From density inequalities to an energy bound: Am⁷⁺

The americium ion Am⁷⁺ has 88 electrons and a fixed nucleus, with H = Σᵢ(−½∇ᵢ² − 95/rᵢ) + W (continuum, nonrelativistic, atomic units), where W sums 1/rᵢⱼ over 3828 pairs. A state with density ρ has kinetic energy T ≥ K∫ρ^(5/3) with K = 2.235 (Lieb–Thirring, with Frank, Hundertmark, Jex and Nam's constant), and ⟨W⟩ ≥ D(ρ) − C∫ρ^(4/3) with C = 1.68 (Lieb–Oxford), where D is the Hartree energy. Use them to bound Am⁷⁺'s lowest energy E.

Bounds are rounded outwards (lower ones down, upper ones up). Gaps and percentages come from the printed numbers.

The Hartree–Fock determinant [Xe] 4f¹⁴ 5d¹⁰ 5f⁵ 6s² 6p³ ⁹H gives E ≤ −27684. It has T = 27684 against K∫ρ^(5/3) = 20609, and a repulsion 452 below its Hartree energy against the allowance C∫ρ^(4/3) = 990 (ρ spherically averaged). So Lieb–Thirring gives away 7075, or 26% of T, and Lieb–Oxford 538.

Without W, Lieb–Thirring gives E ≥ −1.471 × 95² × 88^(1/3) ≥ −59051, where the exact shells give −95²(2/2 + 8/8 + 18/18 + 32/32 + 28/50) ≥ −41154. To keep W, use D(ρ) ≥ ∫Vρ − D(σ), which drops D(ρ − σ) ≥ 0. Here σ is a sum of Gaussians of charges q and radii a, with the potential V = Σq erf(r/a)/r. Then E ≥ 88μ − D(σ) + ∫min[Kρ^(5/3) − Cρ^(4/3) − (95/r − V + μ)ρ], minimized over ρ at each point. With (q, a) = (2.2, 0.0097), (11.9, 0.047), (32.6, 0.15), (40.5, 0.47) and μ = −5.8, E ≥ −41967. That is still 813 below the bare shells.

Instead, apply Lieb–Thirring only to a share ε of T, just to tame the concave term, and keep the rest exact. As f(ρ) = εKρ^(5/3) − Cρ^(4/3) ≥ −C²ρ/(4εK), that costs about εT + 88C²/(4εK) = 27684ε + 27.8/ε, which suggests ε ≈ 0.032. The full bound is best at ε = 0.031, which leaves 88 electrons in h = −0.4845∇² − 95/r + V − C²/(0.124K), a shift of about 10.2. Then (q, a) = (1.2, 0.0089), (5.2, 0.035), (15.6, 0.097), (37, 0.27), (28.1, 0.83) gives D(σ) ≤ 10508.82 (the unrounded sum of self-energies near 64.5, 308, 1001, 2023, 380 and cross terms near 195, 217, 185, 45.8, 888, 797, 198, 2270, 592, 1344) and, per electron, the lower bounds 1s² −4052.55, 2s² −714.01, 2p⁶ −690.85, 3s² −190.40, 3p⁶ −179.22, 3d¹⁰ −158.49, 4s² −58.06, 4p⁶ −52.94, 4d¹⁰ −43.43, 4f¹⁴ −30.28, 5s² −23.13, 5p⁶ −21.11, 5d¹⁰ −17.56, 6s² −14.29, 6p⁶ −13.70, 5f² −13.47, so E ≥ −18497.46 − 10508.82 ≥ −29007.

A better line under f is a tangent to its convex envelope g, taken at the local value of σ: f(ρ) ≥ g(σ) + g′(σ)(ρ − σ). For ε = 0.046, g = f above ρ = (C/(2εK))³ = 545, where the determinant has about 23 electrons. Now h = −0.477∇² − 95/r + V + g′(σ), with (q, a) = (0.17, 0.0047), (1.3, 0.011), (5.4, 0.038), (15.6, 0.099), (36.9, 0.27), (27.8, 0.82). The tables give its terms at a few radii (adding V's parts as rounded), and then its filled levels beside the unscreened ones.

r | σ | V | g′(σ)
0.01 | 99600 | 17 + 104 + 157 + 177 + 154 + 38 = 647 | 264
0.03 | 12600 | 6 + 43 + 132 + 173 + 154 + 38 = 546 | 40.7
0.1 | 1360 | 2 + 13 + 54 + 132 + 147 + 38 = 386 | −3.78
0.3 | 106 | 0.6 + 4.3 + 18.0 + 52.0 + 108.7 + 36.6 = 220.2 | −6.86
1 | 2.05 | 0.2 + 1.3 + 5.4 + 15.6 + 36.9 + 25.4 = 84.8 | −6.86
3 | under 0.001 | 0.06 + 0.43 + 1.80 + 5.20 + 12.30 + 9.27 = 29.06 | −6.86

subshell | electrons | −95²/(1.908n²) | determinant's orbital energy | level ≥
1s | 2 | −4730 | −3976 | −3889.94
2s | 2 | −1183 | −703 | −691.19
2p | 6 | −1183 | −681 | −671.18
3s | 2 | −526 | −184 | −183.72
3p | 6 | −526 | −173 | −173.68
3d | 10 | −526 | −152 | −154.63
4s | 2 | −296 | −51.3 | −53.74
4p | 6 | −296 | −46.0 | −48.95
4d | 10 | −296 | −36.2 | −39.87
4f | 14 | −296 | −22.5 | −27.14
5s | 2 | −189 | −14.3 | −19.46
5p | 6 | −189 | −12.1 | −17.54
5d | 10 | −189 | −8.23 | −14.12
6s | 2 | −131 | −4.49 | −10.90
6p | 6 | −131 | −3.95 | −10.33
5f | 2 | −189 | −3.97 | −10.12

With D(σ) ≤ 10648.51 (the unrounded sum of self-energies near 2.45, 61.3, 306, 981, 2012, 376 and cross terms near 20.8, 27.1, 30.2, 26.2, 6.50, 200, 230, 200, 49.7, 896, 825, 206, 2259, 592, 1341) and ∫[σg′(σ) − g(σ)] ≤ 382.19, E ≥ −17714.38 − 10648.51 − 382.19 ≥ −28746. Other shares, with σ refitted, give:

ε | constant shift: E ≥ | tangent: E ≥ | gain
0.01 | −30292 | −30285 | 7
0.02 | −29184 | −29116 | 68
0.09 | −30241 | −28946 | 1295
0.2 | −34187 | −29782 | 4405

Evaluating each step in the determinant splits the gap (uncertified):

step | constant, ε = 0.031 | tangent, ε = 0.046
Lieb–Oxford | 538 | 538
Lieb–Thirring on εT | 219 | 325
replacing f by a line | 545 | 183
D(ρ − σ) | 2 | 3
the rest (orbital relaxation, mesh and rounding) | 19 | 13

The pointwise, constant and tangent bounds miss the determinant by 52%, 4.8% and 3.8% of its energy. In the last, Lieb–Oxford causes 51% of the gap. The bound −28746 closes 92% of the bare shells' gap. Onsager's smearing, which needs no share of T, gives the best bound, E ≥ −28122. The pointwise, constant and tangent bounds took 0.5, 0.9 and 6 seconds, but the constant one started from the σ of Onsager's bound, which took 6.